Choosing moments to bound the energy of a C₁₂H₁₂ hydrocarbon with one hexagon in the Pariser–Parr–Pople model

The molecule is C₁₂H₁₂, with the SMILES C=CC=C(C=C)c1ccccc1. Its 12 carbons, numbered in that order, have one π orbital each, and the 12 bonds are 1–2–3–4–5–6, 7–8–9–10–11–12, 4–7 and 7–12. The Hamiltonian is H = −Σ tᵢⱼhᵢⱼ + U Σ nᵢ↑nᵢ↓ + Σ Vᵢⱼ(nᵢ − 1)(nⱼ − 1), where hᵢⱼ = Σσ (c†ᵢσ cⱼσ + h.c.) hops along a bond. The hopping tᵢⱼ is 2.6 eV on 1–2, 3–4 and 5–6, 2.2 eV on 2–3, 4–5 and 4–7, and 2.4 eV on the other bonds, with U = 11.13 eV. The geometry is idealized as flat, with bonds of 1.4 Å, regular rings, radial bonds from the rings and 120° angles in the chains; 1–2–3–4, 2–3–4–7, 7–4–5–6 and 3–4–7–8 are trans. The last sum has each pair of atoms once. At r Å apart, Vᵢⱼ is the Mataga–Nishimoto form U/(1 + Ur/14.4) rounded to 0.01 eV, which at the shortest distances gives 5.35 eV at 1.40 Å, 3.87 eV at 2.425 Å and 3.52 eV at 2.80 Å.

E₀ is the lowest energy of this finite lattice model with 12 π electrons. Which of 10 families of constraints raise a lower bound on it most cheaply?

Bounds are rounded outwards (lower ones down, upper ones up), and in the table of candidates, shares between 1.5% and 2% are rounded down. Unless stated otherwise, gaps and percentages come from the printed numbers.

The Hückel levels are ±5.3021, ±4.2621, ±3.1405, ±2.4763, ±2.4000 and ±1.1521 eV, so 12 free electrons close a shell below a gap of 2.3042 eV, at a total of −37.47 eV. With the interaction, the best determinant found, which breaks spin symmetry with |n↑ − n↓| up to 0.61, gives E₀ ≤ −19.921 eV, and a Lanczos vector of spin 0 over 853,776 determinants gives E₀ ≤ −22.921 eV. Their difference, 3.000 eV, serves as the correlation energy.

A ground state makes the matrix ⟨A†B⟩ positive semidefinite for A, B in any list of operators, and has ⟨A†(Σnᵢ − 12)⟩ = 0, so the least ⟨H⟩ under these conditions is a lower bound. The first list has 1, cᵢσ, nᵢ, nᵢ↑nᵢ↓, cᵢ↑cᵢ↓, the spins Sᵢ and their adjoints. Averaging over spin rotations and particle–hole conjugation leaves 312 unknown moments, and the bound is −37.467 eV, which up to rounding is no better than dropping the interaction. No state has the optimal moments found. They make atom 2 empty, single and double with probabilities p₀ = 0.000, p₁ = 1.000 and p₂ = 0.000, for which Cauchy–Schwarz limits √(⟨h₁₂⟩² + ⟨h₂₃⟩²) to √(8p₁)(√p₀ + √p₂) = 0.00, yet they have √(1.796² + 0.865²) = 1.99.

At atom 4 the equations of motion are
  [c₄↑, H] = −2.6c₃↑ − 2.2c₅↑ − 2.2c₇↑ + 11.13n₄↓c₄↑ + φc₄↑,
  [n₄↓c₄↑, H] = 11.13n₄↓c₄↑ + φn₄↓c₄↑ − 2.6(n₄↓c₃↑ − S⁻₄c₃↓ + c†₃↓c₄↑c₄↓) − 2.2(n₄↓c₅↑ − S⁻₄c₅↓ + c†₅↓c₄↑c₄↓) − 2.2(n₄↓c₇↑ − S⁻₄c₇↓ + c†₇↓c₄↑c₄↓),
where φ = 5.35(n₃ − 1) + 5.35(n₅ − 1) + 5.35(n₇ − 1) + 3.87(n₂ − 1) + … is the potential of the other atoms.
They suggest some of these 10 candidates, each taken together with adjoints, spin-rotated images and i ↔ j:
- Hubbard operators: nᵢ↓cᵢ↑ on the 12 atoms
- hops: Σσ c†ᵢσ cⱼσ on the 12 bonds
- spin-flip hops: c†ᵢ↑cⱼ↓ on the 12 bonds
- spin-dressed electrons: Sᶻᵢcⱼ↑ + S⁻ᵢcⱼ↓ on the 12 bonds
- pair-dressed holes: c†ⱼ↓cᵢ↑cᵢ↓ on the 12 bonds
- spin-3/2 operators: S⁺ᵢcⱼ↓ on the 12 bonds
- distant spin dressings: Sᶻᵢcₖ↑ + S⁻ᵢcₖ↓ on the 14 pairs i, k two bonds apart
- distant hops: c†ᵢσ cₖσ′ on the 14 pairs i, k two bonds apart
- two-site density matrices: ρ ⪰ 0 on the 12 bonds
- stationarity conditions: ⟨[H, A†B]⟩ = 0, true of any eigenstate, for A and B of the form cᵢ↑ or nᵢ↓cᵢ↑

Each round tries every candidate left. The table gives the share of the remaining gap that it closes, and in brackets the moments that it adds. Of those that close at least 2% and a third of the round's largest share, the best per added moment is kept. A row ends when its family is kept. We stop after six rounds. Figures for sets whose bounds aren't printed use unrounded values.

candidate | round 1 | round 2 | round 3 | round 4 | round 5 | round 6
Hubbard operators | 77% (96) | 67% (84)
hops | 49% (252) | 37% (252) | 28% (252)
spin-flip hops | 6% (132) | 17% (132) | 0% (132) | 39% (118)
spin-dressed electrons | 0% (250) | 37% (238) | 34% (358) | 53% (358) | 41% (344)
pair-dressed holes | 46% (224) | 21% (224) | 6% (344) | 12% (330) | 18% (316) | 17% (552)
spin-3/2 operators | 0% (158) | 8% (146) | 0% (146) | 12% (146) | 1.8% (132) | 1% (104)
distant spin dressings | 0% (311) | 12% (311) | 9% (451) | 32% (451) | 21% (451) | 17% (703)
distant hops | 0% (621) | 8% (621) | 0% (593) | 24% (559) | 27% (525) | 14% (491)
two-site density matrices | 33% (12)
stationarity conditions | 0% (132) | 0% (132) | 0% (132) | 0% (132) | 0% (132) | 0% (132)

round | added | moments | largest block | seconds for the kept set | E₀ ≥ | gap/correlation energy
1 | two-site density matrices | 324 | 13 | 0.2 | −32.720 | 327%
2 | Hubbard operators | 408 | 24 | 0.2 | −26.179 | 109%
3 | hops | 660 | 25 | 0.6 | −25.262 | 78%
4 | spin-flip hops | 778 | 25 | 0.6 | −24.340 | 47%
5 | spin-dressed electrons | 1122 | 48 | 1.0 | −23.756 | 28%
6 | pair-dressed holes | 1674 | 72 | 2.7 | −23.616 | 23%

The spin-dressed electrons work together with the two-site density matrices: they raise the bound by under 0.001 eV in round 1, but by 3.645 eV in round 2. Once the Hubbard operators are in, the gain from pair-dressed holes falls from 2.057 eV to 0.199 eV. Leaving one family out of the final set multiplies its gap by 1.00 (two-site density matrices), 1.40 (Hubbard operators), 2.9 (hops), 1.21 (spin-flip hops), 1.68 (spin-dressed electrons) and 1.20 (pair-dressed holes).

Here are some uncertified moments of the optima found, beside the trial state's. Spin correlations are left out where the energy needn't fix them yet.

moment | round 1 | round 2 | round 6 | trial state
⟨n₁↑n₁↓⟩ | 0.084 | 0.109 | 0.123 | 0.127
⟨n₂↑n₂↓⟩ | 0.084 | 0.148 | 0.147 | 0.149
⟨n₃↑n₃↓⟩ | 0.058 | 0.142 | 0.141 | 0.148
⟨n₄↑n₄↓⟩ | 0.056 | 0.156 | 0.158 | 0.161
⟨n₅↑n₅↓⟩ | 0.084 | 0.148 | 0.145 | 0.148
⟨n₆↑n₆↓⟩ | 0.084 | 0.117 | 0.127 | 0.129
⟨n₇↑n₇↓⟩ | 0.056 | 0.166 | 0.167 | 0.175
⟨h₁₂⟩ | 1.495 | 1.536 | 1.581 | 1.636
⟨h₂₃⟩ | 1.255 | 0.935 | 0.771 | 0.677
⟨h₃₄⟩ | 1.255 | 1.349 | 1.420 | 1.490
⟨h₄₅⟩ | 1.198 | 0.826 | 0.697 | 0.634
⟨h₄₇⟩ | 0.738 | 0.744 | 0.688 | 0.591
⟨h₅₆⟩ | 1.498 | 1.592 | 1.617 | 1.653
⟨h₇₈⟩ | 1.247 | 1.151 | 1.138 | 1.163
⟨S₁·S₂⟩ | – | – | −0.468 | −0.490
⟨S₂·S₃⟩ | – | – | −0.144 | −0.097
⟨S₃·S₄⟩ | – | – | −0.383 | −0.400
⟨S₄·S₅⟩ | – | – | −0.113 | −0.082
⟨S₄·S₇⟩ | – | – | −0.108 | −0.064
⟨S₅·S₆⟩ | – | – | −0.484 | −0.496

With the multipliers checked in interval arithmetic, the families kept give −23.616 ≤ E₀ ≤ −22.921 eV.